24 spin-polarized electrons on Haldane's sphere at 2l = 30 with Coulomb repulsion

N = 24 spin-polarized electrons share the 31 orbitals of one Landau level on a sphere, a finite shell with l = 15. That is the value 2l = (5/4) N of the conjugate Laughlin ν = 4/5 state. With n_m the number of pairs of angular momentum 2l − m (m odd), and Haldane's pseudopotentials V_m as coefficients,
H = 0.4606 n₁ + 0.2928 n₃ + 0.2346 n₅ + 0.2034 n₇ + 0.1835 n₉ + 0.1697 n₁₁ + 0.1595 n₁₃ + 0.1519 n₁₅ + 0.146 n₁₇ + 0.1415 n₁₉ + 0.1379 n₂₁ + 0.1353 n₂₃ + 0.1333 n₂₅ + 0.1321 n₂₇ + 0.1314 n₂₉.
These are the rounded values for 1/r (in units of e²/εℓ) in the n = 0 Landau level, with r the chord in magnetic lengths ℓ and radius √15. There is no neutralizing background. Bound the ground-state energy E.

Bounds are rounded outwards (lower ones down, upper ones up), and the certificate's constant down. Gaps come from the printed numbers, and the shares of the excess are rounded to sum to 100%.

The 15 numbers n_m ≥ 0 sum to 276. Spread evenly over the pair states they give 61.869, the mean energy of all 2,629,575 states. The occupations 1100111111111111000011111111110 of the L_z orbitals give E ≤ 61.255. An unrestricted determinant (0.3 s) gives E ≤ 61.095. The best vector in 48,417 occupation states (30 s) gives E ≤ 61.013. Gaps to the best upper bound are given as shares of the 0.856 gained below that mean.

Minimizing ⟨H⟩ over mean n_m, under conditions that every state obeys, bounds E from below. The rank-k density multipole has the square G_k = 24 + 2 Σ R_k(m) n_m ≥ 0, where the 6j symbol in R_k(m) = 31(−1)^m{15 15 30−m; 15 15 k} makes it a polynomial in x = (30 − m)(31 − m)/480 − 1: R₁ = x, R₂ = (480 x² + x − 160)/319. The seven holes form h_m = n_m − (17/31) w_m ≥ 0 pairs in a channel of w_m states, so n₁ ≥ 1003/31, n₃ ≥ 935/31, n₅ ≥ 867/31 and so on.
With G₁ alone, the minimum 50.512 has n₉ ≈ 266.34 and n₁₁ = 396/41, where R₁ ≈ −0.038, −0.208 and G₁ = 0. Dually, with rounded multipliers, every V_m ≥ 0.1865 + 0.0808 R₁, and Σ R_k n_m ≥ −12, so E ≥ 276·0.1865 − 12·0.0808 ≥ 50.504.
With G₁ and G₂ alone, the minimum 54.960 has n₅ ≈ 118.54, n₇ ≈ 89.74 and n₂₉ ≈ 67.73, where R₂ ≈ −0.312, −0.467, 0.988 and G₁ = G₂ = 0. Dually, again with rounded multipliers, every V_m ≥ 0.2062 + 0.1191 R₁ + 0.0443 R₂, so E ≥ 276·0.2062 − 12·0.1634 ≥ 54.950.
With G₁, …, G₃ alone, the minimum 57.812 has n₃ ≈ 81.31, n₅ ≈ 62.14, n₁₅ ≈ 12.68 and n₁₇ ≈ 119.87, where R₃ ≈ −0.388, −0.426, 0.440, 0.337 and G₁ = G₂ = G₃ = 0.
With G₁, …, G₄ alone, the minimum 59.116 has n₁ ≈ 7.39, n₃ ≈ 101.11, n₁₁ ≈ 22.99, n₁₃ ≈ 114.57 and n₂₉ ≈ 29.94, where R₄ ≈ −0.174, −0.403, 0.230, −0.034, 0.958 and G₁ = G₂ = G₃ = G₄ = 0.
Each row gives the bound, and the multipole that its minimum violates most, both from unrounded n_m.
conditions | E ≥ | gap | worst multipole | time
G_k, k ≤ 1 | 50.512 | 1227% | G₂ = −251 | <1 ms
G_k, k ≤ 2 | 54.960 | 707% | G₃ = −249 | 1 ms
G_k, k ≤ 3 | 57.812 | 374% | G₄ = −155 | 2 ms
G_k, k ≤ 4 | 59.116 | 222% | G₅ = −152 | 2 ms
G_k, k ≤ 5 | 60.130 | 103% | G₆ = −68 | 3 ms
G_k, k ≤ 6 | 60.308 | 82% | G₁₀ = −46 | 4 ms
G_k, k ≤ 8 | 60.321 | 81% | G₁₀ = −91 | 5 ms
G_k, k ≤ 10 | 60.335 | 79% | G₁₁ = −61 | 7 ms
G_k, k ≤ 12 | 60.395 | 72% | G₁₃ = −57 | 10 ms
G_k, k ≤ 16 | 60.466 | 64% | G₁₉ = −14 | 20 ms
G_k, k ≤ 20 | 60.471 | 63% | G₂₉ = −4.0 | 30 ms
G_k, k ≤ 28 | 60.471 | 63% | G₂₉ = −1.7 | 40 ms
G_k, k ≤ 30 | 60.472 | 63% | all ≥ 0 | 40 ms
all G_k, holes | 60.972 | 4.8% | all ≥ 0 | 0.1 s
Onsager's choice, subtracting the potential's own multipole expansion, gives 58.997 (gap 236%).

A rounded certificate for the full linear program subtracts
0.05644 G₁ + 0.02203 G₂ + 0.00488 G₃ + 0.0003 G₆ + 0.0001 G₇ + 0.00001 G₁₂ + 0.00002 G₁₈ + 0.00008 G₁₉ + 0.13669 h₁ + 0.02217 h₃ + 0.00294 h₅ + 0.00018 h₁₁ + 0.00014 h₁₃ + 0.00001 h₂₉
from H, leaving the constant 3.167397 and pair energies ≥ 0.209432. So E ≥ 276·0.209432 + 3.167397 ≥ 60.970. The best trial state's excess of 0.043 over that sits, by unrounded values, in h₅ (33%), G₃ (29%), G₂ (22%), G₆ (5%) and h₃ (3%), with the other 8% in smaller terms. The unrounded certificate, which isn't printed, proves the stronger 60.972.

For cubic O, O†O + OO† has no three-body part, so it constrains the n_m too. Its positivity for O = a†a†a† (T1: 41 blocks up to 5×5, 0.1 s) leaves the bound as it is. Adding O = a†a†a (T2: 45 blocks up to 15×15, 0.3 s) gives 60.999 (gap 1.6%). In all, 60.999 ≤ E ≤ 61.013, with the lower bound from the run with T2, whose own certificate isn't printed.

The mean n_m for m ≤ 19 at each optimum, and the structure factor from all the unrounded n_m (uncertified):
m | x | spread evenly | linear program | + T1, T2 | best trial
1 | 0.81 | 35.02 | 32.35 | 32.35 | 32.35
3 | 0.58 | 32.65 | 30.16 | 30.16 | 30.23
5 | 0.35 | 30.27 | 27.97 | 31.90 | 32.68
7 | 0.15 | 27.90 | 39.35 | 30.88 | 29.93
9 | −0.04 | 25.52 | 23.92 | 26.66 | 26.21
11 | −0.21 | 23.15 | 21.39 | 23.13 | 23.04
13 | −0.36 | 20.77 | 19.19 | 20.27 | 20.37
15 | −0.50 | 18.40 | 17.27 | 17.70 | 18.05
17 | −0.62 | 16.03 | 15.24 | 15.59 | 15.93
19 | −0.73 | 13.65 | 15.20 | 13.46 | 13.80
G_k/24 for k = 1, …, 12, linear program: 0, 0, 0, 0.53, 0.75, 0, 0, 0.34, 0.53, 0.48, 0.08, 0.
+ T1, T2: 0.00, 0.01, 0.06, 0.53, 0.44, 0.24, 0.21, 0.25, 0.31, 0.33, 0.32, 0.31.
Best trial: 0.00, 0.02, 0.10, 0.43, 0.47, 0.28, 0.21, 0.23, 0.28, 0.33, 0.34, 0.33.

Adding ⟨H⟩ ≤ 61.013 and extremizing each quantity proves that every ground state has 32.35 ≤ ⟨n₁⟩ ≤ 32.47, 30.16 ≤ ⟨n₃⟩ ≤ 30.97, 3.99 ≤ ⟨G₅⟩ ≤ 16.78 and G₁ ≤ 0.233. As L(L + 1) = 240 G₁, its angular momentum is L ≤ 6, out of a possible 84.